Onsager's bound for 40 ions in a quartic trap

40 classical point ions move in three dimensions, each of charge q = 1. A pair at distance r has the energy qq′/r, and the trap gives each particle ρ⁴/4 + ρ²/2, where ρ is its distance from the centre. Enclose the lowest energy E₀.

Bounds are rounded outwards (lower ones down, upper ones up). Gaps come from the printed bounds.

Onsager's idea is to smear each charge over a ball of radius a. By Newton's theorem that can only lower the repulsions, and it adds the self-energy 3q²/(5a). The result is a charged fluid, whose energy is convex in its density, so it can't lie below the fluid's equilibrium.

Averaging over the ball takes ρ² to ρ² + (3/5)a² and ρ⁴ to ρ⁴ + 2a²ρ² + (3/7)a⁴. With a = 0.57 (the best in a scan by steps of 0.01), a ball in the well W = ρ⁴/4 + 0.6751ρ²/2 thus has the true trap energy plus 0.077112. In equilibrium Gauss's law puts the charge y = ρ²W′ = ρ⁵ + 0.6751ρ³ within ρ, so the fluid runs from ρ = 0 to R = 2.02871, where y = 40. Its energy ∫ (y/ρ + W) dy is the rise of 0.694444ρ⁹ + 1.08498ρ⁷ + 0.410184ρ⁵ between them, which is 571.75 with the unrounded edges and coefficients. Correcting 40 trap energies, and removing 40 self-energies of 1.0526, gives E₀ ≥ 526.56. These other radii do worse:
a | coefficient of ρ²/2 | outer edge | self-energy | lower bound
0.27 | 0.9271 | 2.006 | 2.2222 | 496.2
0.37 | 0.8631 | 2.012 | 1.6216 | 516.0
0.47 | 0.7791 | 2.019 | 1.2766 | 524.3
0.67 | 0.5511 | 2.04 | 0.8955 | 524.9
0.77 | 0.4071 | 2.053 | 0.7792 | 520.5
0.97 | 0.0591 | 2.086 | 0.6186 | 505.7
In every row, the inner edge is 0.

The best of 300 numerical descents gives 526.56 ≤ E₀ ≤ 528.61. Its particles lie at these ρ:
fluid | crystal | 2a | median distance to the nearest particle
0.00–2.03 | 1 at 0.00, 39 at 1.66 | 1.14 | 0.92

Overlapping balls account for 7.0% of the gap (uncertified, from unrounded values): 111 pairs within 1.14, the closest at 0.92. The rest is the smeared crystal's energy above the fluid's. Relative to the correlation energy, 61.46, by which the crystal undercuts the 590.07 of a fluid in the true trap, the gap is 3.3%.